Delsarte–Yudin bounds for 59 particles on the sphere S³ with the logarithmic repulsion −ln r

N = 59 classical particles lie on the unit sphere in ℝ⁴, and r is the chord between two. The energy E sums −ln r over all 1711 pairs, and E₀ is its minimum.

Bounds are rounded outwards (lower ones down, upper ones up). Gaps come from the printed bounds, and shares of the gap are rounded so that they add up.

With t = x·y = 1 − r²/2, a pair has f(t) = −½ ln(2 − 2t). The zonal polynomials of S³ are P₁ = t, P₂ = (4t² − 1)/3, P₃ = 2t³ − t, P₄ = (16t⁴ − 12t² + 1)/5, P₅ = (16t⁵ − 16t³ + 3t)/3, P₆ = (64t⁶ − 80t⁴ + 24t² − 1)/7, P₇ = 16t⁷ − 24t⁵ + 10t³ − t, … By the addition theorem, each structure factor S_k = 1 + (2/59) Σ_pairs P_k(t) is a sum of squares. For h = Σ c_k P_k,
E = 1740.5 c₀ − 29.5 h(1) + Σ_pairs (f − h) + 29.5 Σ_(k≥1) c_k S_k,
so E₀ ≥ 1740.5 c₀ − 29.5 h(1) if h ≤ f and c₁, c₂, … ≥ 0.

Where should h touch f? The uniform moments are ⟨t^j⟩ = 0, 1/4, 0, 1/8, 0, 5/64, 0, 7/128, 0, … If S₁ to S_m vanished, a particle's 58 partners would have Σ t^j = 59⟨t^j⟩ − 1 = −1, 55/4, −1, 51/8, −1, 231/64, −1, 285/128, −1, … up to j = m. Rule m, the Gauss or Radau quadrature for these sums, puts w partners at each root t of a polynomial. As f's derivatives are nonnegative, its Hermite interpolant there is an h ≤ f. Each has c_k ≥ 0, and proves E₀ ≥ 29.5 Σ w f. The last column is the rule's own 1 + Σ w P_(m+1)(t), which no real configuration can make negative. All entries are calculated from the unrounded t and w.
m | polynomial | t (w) | f(t) | lower bound | S_(m+1)
1 | 58t + 1 | −0.017 (58) | −0.3551 | −608 | −18
2 | (t + 1)(76t − 17) | −1 (11.42), 0.224 (46.58) | −0.6931, −0.2200 | −535.8 | −20
3 | 72t² + 4t − 17 | −0.514 (28.37), 0.459 (29.63) | −0.5541, −0.03947 | −498.3 | −9.8
4 | (t + 1)(102t² − 26t − 17) | −1 (3.99), −0.300 (31.56), 0.555 (22.45) | −0.6931, −0.4778, 0.05841 | −487.76 | −10
5 | 90t³ + 12t² − 41t − 2 | −0.722 (13.72), −0.048 (28.16), 0.637 (16.12) | −0.6183, −0.3702, 0.1599 | −481.77 | −5.4
6 | (t + 1)(624t³ − 114t² − 234t + 19) | −1 (1.76), −0.570 (17.88), 0.079 (25.04), 0.673 (13.32) | −0.6931, −0.5720, −0.3052, 0.2120 | −479.93 | −4.5
7 | 464t⁴ + 160t³ − 288t² − 60t + 19 | −0.833 (6.75), −0.389 (18.61), 0.182 (21.12), 0.695 (11.52) | −0.6495, −0.5108, −0.2461, 0.2465 | −479.161 | −0.90
8 | (t + 1)(1520t⁴ + 352t³ − 912t² − 132t + 57) | −1 (0.53), −0.779 (7.81), −0.348 (18.07), 0.198 (20.29), 0.697 (11.3) | −0.6931, −0.6347, −0.4958, −0.2360, 0.2506 | −479.098 | 4.1
At m = 9, 64t⁵ + 240t⁴ + 32t³ − 144t² − 24t + 9 has a root outside (−1, 1). Rule 8 has S₁₀ = 5.8, S₁₁ = −3.4, S₁₂ = −0.41, S₁₃ = 1.2, S₁₄ = 1.0.

For an explicit h of degree 7, round the nodes to −0.8, −0.8, −0.4, −0.4, 0.2, 0.2, 0.7, 0.7 (doubled where h is tangent). Calculated unrounded and shown to 6 decimals, f's divided differences are
order 0: −0.640467, −0.640467, −0.51481, −0.51481, −0.235002, −0.235002, 0.255413, 0.255413
order 1: 0.277778, 0.314143, 0.357143, 0.466346, 0.625, 0.980829, 1.666667
order 2: 0.090913, 0.1075, 0.182006, 0.264423, 0.711659, 1.371675
order 3: 0.041466, 0.074507, 0.137361, 0.406578, 1.320033
order 4: 0.03304, 0.062854, 0.244743, 0.830413
order 5: 0.029814, 0.121259, 0.532427
order 6: 0.060964, 0.274112
order 7: 0.142099
h = −0.640467 + 0.277778(t + 0.8) + 0.090913(t + 0.8)² + 0.041466(t + 0.8)²(t + 0.4) + 0.03304(t + 0.8)²(t + 0.4)² + 0.029814(t + 0.8)²(t + 0.4)²(t − 0.2) + 0.060964(t + 0.8)²(t + 0.4)²(t − 0.2)² + 0.142099(t + 0.8)²(t + 0.4)²(t − 0.2)²(t − 0.7)
= −0.34683 + 0.50114t + 0.256291t² + 0.149954t³ + 0.058511t⁴ + 0.117637t⁵ + 0.245692t⁶ + 0.142099t⁷
= −0.256249 + 0.643963 P₁ + 0.328782 P₂ + 0.195964 P₃ + 0.114258 P₄ + 0.062022 P₅ + 0.026873 P₆ + 0.008881 P₇.
Here f − h = (t + 0.8)²(t + 0.4)²(t − 0.2)²(t − 0.7)² f⁽⁸⁾(ξ)/40320 ≥ 0, h(1) = 1.1245 and E₀ ≥ −479.18.

Rule 8 violates S₁₁ ≥ 0. Linear programs go further, with h ≤ f proved in interval arithmetic.
degree | k > 8 held at S_k ≈ 0 | nearest shells t (w) with w ≥ 0.01, uncertified | lower bound | next S_k ≤ −0.002 (k ≤ 26) | seconds
11 | 11 | −0.296 (15.28), 0.207 (19.64), 0.698 (11.22) | −479.084 | S₁₂ = −2.4 | 0.04
12 | 11, 12 | −0.176 (9.81), 0.221 (18.32), 0.699 (11.13) | −479.069 | S₁₃ = −2.0 | 0.05
13 | 11, 12, 13 | 0.016 (9.74), 0.264 (13.77), 0.701 (10.88) | −479.028 | S₁₈ = −0.055 | 0.05
18 | 11, 12, 13, 18 | 0.013 (9.7), 0.264 (13.86), 0.701 (10.88) | −479.028 | – | 0.05

The best of 1000 numerical descents has, numerically, 31 kinds of site, with t from −0.964 to 0.769. Its verified energy gives −479.028 ≤ E₀ ≤ −478.799. Random positions average −427.75, so the correlation energy (the amount that the upper bound saves) is 51.05. Relative to the correlation energy, the gap is 253% at degree 1, 112% at 2, 38% at 3, 18% at 4, 5.8% at 5, 2.2% at 6, 0.71% at 7, 0.59% at 8, 0.56% at 11, 0.53% at 12, 0.45% at 13 and 0.45% at 18.

Of the remaining gap of 0.229, Σ (f − h) supplies 62.9% (all shares are uncertified, and from unrounded values). Here the trial's pairs are assigned to the relaxed optimum's nearest shell in t:
r | partners, relaxed | partners, trial | share of gap
0.773 | 10.9 | 11.08 | 47.0%
1.214 | 13.9 | 13.8 | 6.9%
1.405 | 9.70 | 10.1 | 0.9%
1.662 | 14.4 | 12.88 | 1.1%
1.818 | 4.78 | 5.69 | 0.7%
1.934 | 4.38 | 4.44 | 6.3%
The S_k supply 37.1%, with 13.6% from those that the next table leaves out. Forbidding P_k at degree 18 adds the last column to the relative gap. A 0 means zero within the solvers' tolerance.
k | c_k | relaxed S_k | trial S_k | share of gap | loss
1 | 0.644 | 0 | 0 | 0% | 1000%
2 | 0.328 | 0 | 3.2×10⁻⁵ | 0.1% | 212%
6 | 0.0263 | 0 | 0.018 | 6.2% | 4.9%
7 | 0.00890 | 0 | 0.066 | 7.6% | 1.4%
8 | 0 | 0.28 | 0.97 | 0% | 0
9 | 0 | 4.7 | 3.8 | 0% | 0
10 | 0 | 2.4 | 1.8 | 0% | 0
11 | 0.00205 | 0 | 0.36 | 9.6% | 0.13%

No slack term can exceed the gap, so a ground state has every r ≥ 0.32 (by interval bounds on the last f − h; the trial's least is 0.679) and S₁ ≤ 0.229/(29.5c₁) ≤ 0.013, or |Σx| ≤ 0.88.